Consistent marginals for a spin-½ Heisenberg strip with three sites, six squares and one hexagon per cell

Each cell n ∈ ℤ has spins aₙ, bₙ and cₙ of length ½ (ħ = 1), and

H = Σₙ [2 (aₙ·bₙ + aₙ·cₙ + cₙ·aₙ₊₂ + bₙ·bₙ₊₁ + cₙ·cₙ₊₁) + aₙ·aₙ₊₁].

Bound the ground-state energy per cell, e, by requiring a cluster's density matrix to look translation invariant.

Gaps and percentages come from the printed, rounded numbers, unless stated otherwise.

On the consecutive sites a₁, b₁, c₁, a₂, b₂, c₂, a₃ (written a₁…a₃), sharing each term equally among its copies gives

K = a₁·b₁ + a₂·b₂ + a₁·c₁ + a₂·c₂ + 2 (c₁·a₃ + b₁·b₂ + c₁·c₂) + (1/2) (a₁·a₂ + a₂·a₃),

whose translates add up to H. The sectors of K begin at −4.774 for total spin ½ (14 multiplets), −3.518 for 3/2 (14), −0.859 for 5/2 (6) and 2.75 for 7/2 (1). So e ≥ −4.774 (bounds are verified and rounded outwards). Averaged over translations, the true state has the same reduced density matrix (marginal) on a₁…a₂ and a₂…a₃, and minimizing ⟨K⟩ under that condition raises the bound to −4.638. To see what matters, each row below requires one more operator to have the same mean on all its copies in the cluster. Each was picked for its gain and simplicity, from up to 13 tried at that step.

operator | copies' means in the previous optimal density matrix | e ≥ | part of the full gain so far | lost if only this row is dropped (from unrounded values)
aₙ·cₙ | −0.26, −0.43 | −4.721 | 39% | 48%
bₙ·aₙ₊₁ | 0.207, 0.131 | −4.653 | 89% | 57%
aₙ·bₙ | −0.270, −0.226 | −4.647 | 93% | 4%
bₙ·cₙ | 0.125, 0.111 | −4.640 | 99% | 5%

The multipliers of these conditions add terms that cancel between translates. Rounded, they give the certificate

K′ = 0.75 a₁·b₁ + 1.25 a₂·b₂ + 1.75 a₁·c₁ + 0.25 a₂·c₂ + 2 c₁·a₃ + 0.5 a₁·a₂ + 0.5 a₂·a₃ + 2 b₁·b₂ + 2 c₁·c₂ + 2 b₁·a₂ − 2 b₂·a₃ + 0.75 b₁·c₁ − 0.75 b₂·c₂.

The sectors of K′ begin at −4.6414 for total spin ½, −4.567 for 3/2, −1.475 for 5/2 and 2.75 for 7/2. So e ≥ −4.642. The last row's −4.640 uses the multipliers before rounding, and the full −4.638 uses all the conditions, in separate certificates.

Matrix-product states of bond dimension χ give e ≤ −3.209 (χ = 2), −3.613 (χ = 4), −3.746 (χ = 8), −3.782 (χ = 16) and −3.791 (χ = 32). The best product state found has −2.750, so the correlation energy is about 1.041. The table's three lower bounds impose no condition, equal means for the terms of H, and equal marginals. The gap from the third to −3.791 is given relative to the correlation energy.

best cluster tried of each length | states | no condition | terms of H | marginals | gap | time
b₁…a₃ | 64 | −5.285 | −5.285 | −5.240 | 139% | 0.08 s
a₁…a₃ | 128 | −4.774 | −4.717 | −4.638 | 81% | 0.1 s
b₁…c₃ | 256 | −4.351 | −4.322 | −4.242 | 43% | 0.07 s
b₁…a₄ | 512 | −4.094 | −4.085 | −4.016 | 22% | 0.1 s
b₁…b₄ | 1024 | −4.137 | −4.053 | −3.999 | 20% | 0.4 s
a₁…b₄ | 2048 | −4.175 | −4.050 | −3.999 | 20% | 2 s
a₁…c₄ | 4096 | −4.286 | −4.045 | −3.999 | 20% | 12 s

Hence −3.999 ≤ e ≤ −3.791. The lower bound comes from the marginals on a₁…b₄, by a separate certificate that is not printed. On a₁…c₄, operators outside H close 18% of the gap left at −4.045.

uncertified mean | optimum on 7 spins | on 12 | trial state
aₙ·bₙ | −0.217 | −0.344 | −0.368
aₙ·cₙ | −0.379 | −0.365 | −0.338
cₙ·aₙ₊₂ | −0.405 | −0.365 | −0.338
aₙ·aₙ₊₁ | −0.409 | −0.295 | −0.268
bₙ·bₙ₊₁ | −0.659 | −0.415 | −0.374
cₙ·cₙ₊₁ | −0.454 | −0.363 | −0.344
bₙ·aₙ₊₁ | 0.171 | 0.207 | 0.206
bₙ·cₙ | 0.125 | 0.185 | 0.189

The optimum has entropy 1.01 bits on a₁…a₃ but 2.49 on a₁…a₂, a drop that no translation-invariant state can have. On a₁…c₄ the drop is 2.1 bits.

With coefficient g on O = aₙ·bₙ + aₙ·cₙ + cₙ·aₙ₊₂ + bₙ·bₙ₊₁ + cₙ·cₙ₊₁, equal marginals within b₁…b₄ and freshly optimized trial states with χ ≤ 16 give:

g | e ≥ | e ≤ | product state | gap | ⟨O⟩ at the optimum | in the trial state
0.5 | −1.262 | −1.186 | −0.875 | 24% | −1.746 | −1.658
1 | −2.159 | −2.037 | −1.500 | 23% | −1.821 | −1.729
2 | −3.999 | −3.782 | −2.750 | 21% | −1.852 | −1.757
3 | −5.855 | −5.544 | −4.000 | 20% | −1.860 | −1.765
4 | −7.717 | −7.310 | −5.250 | 20% | −1.863 | −1.768